Saturation field of competing exchange on a bond-depleted body-centred cubic lattice, J = (1, −1, 1)

Spins 1/2 sit on an infinite body-centred cubic lattice with 3/8 of its bonds removed. Its 3D cell has four sites (A, B1, B2, C), and B1(0,0,1) is B1 shifted by (0,0,1) cells. Each cell's ten bonds form three symmetry classes:
class 1, J₁ = 1: A–B1, A–B1(0,0,1), A–B1(−1,−1,0), A–B2, A–B2(0,0,−1), A–B2(1,1,0) (making sheets)
class 2, J₂ = −1: A–B1(0,−1,0), A–B2(0,1,0) (making three-site paths)
class 3, J₃ = 1: B1–C, B2–C(−1,0,1) (making three-site paths)
H = Σ J Sᵢ·Sⱼ − h Σ Sᶻᵢ counts each bond once, with ħ = 1. Bound h*, the least h at which the fully polarized state is a ground state.

Bounds are rounded outwards (lower ones down, upper ones up). Gaps come from the printed bounds.

Let p₁, p₂, p₃ average the singlet projector Π = 1/4 − S·S by class, and n average ν = 1/2 − Sᶻ. A cell's energy exceeds the polarized state's by −6p₁ + 2p₂ − 2p₃ + 4hn. Since 0 ≤ Πᵢⱼ ≤ νᵢ + νⱼ, and the antiferromagnetic couplings sum to 6 at A, 4 at B1 and 2 at C, h* ≤ 6.

Give a magnon, or one flipped spin, the amplitudes u = 3, −2, −2, 0 on A, B1, B2, C, changing sign with each step along the first or second axis. A bond's Π is then (Δu)²/2, and by class Σ(Δu)² is 6 × 5² = 150, 2 × 1² = 2 and 2 × 2² = 8. So h* ≥ (150 − 2 + 8)/(2 × 17) = 78/17 > 4.588.

This optimized state lies below the polarized one for h under its entry, by interval arithmetic.
state | h* ≥
one magnon, with Bloch phases (180°, 180°, 0°) per cell | 4.589
A search for compact bound states of two, three or four magnons found none that beats one magnon.

Spread the coefficients of −6p₁ + 2p₂ − 2p₃ + 4hn over a cluster to make an operator W, perhaps with added terms whose weights cancel over equivalent places. If W ≥ 0, then summing its symmetry copies shows that no state lies below the polarized one, so h* ≤ h. Here is one of 12 clusters tried with tuned weights, the best trade-off of bound and simplicity in its size range:
I, a hexagon: A, B1, C, B2(1,0,−1), A(1,0,0), B1(0,−1,0)
The table has the best h at which a search by Newton's method certified each, to 0.001, with the number of free weights in brackets.
cluster | sites | equal weights | tuned weights | added pair terms | added three-site terms | gap relative to 4.589 | seconds
I | 6 | 5.543 | 4.590 (6) | 4.590 (16) | 4.590 (35) | 0.022% | 0.6

At h = 4.59, number the sites of I from 1 to 6 and share out these weights evenly:
Π, class 1, total −6: −2.32 over 1–2; −1.85 over 4–5; −1.83 over 5–6
Π, class 2, total 2: 2 over 1–6
Π, class 3, total −2: −1 over 2–3; −1 over 3–4
ν, A sites, total 4.59: 1.56 over 1; 3.03 over 5
ν, B sites, total 9.18: 3.45 over 2; 2.86 over 4; 2.87 over 6
ν, C sites, total 4.59: 4.59 over 3
With 1 to 6 flipped spins, W's lowest levels are 0.00030, 0.28, 2.5, 6.7, 12, 18. Interval Cholesky factorization proves W ≥ 0.00030 outside the polarized state, where it vanishes, so h* ≤ 4.59.

So 4.589 ≤ h* ≤ 4.590. The two sides are only 0.001 apart.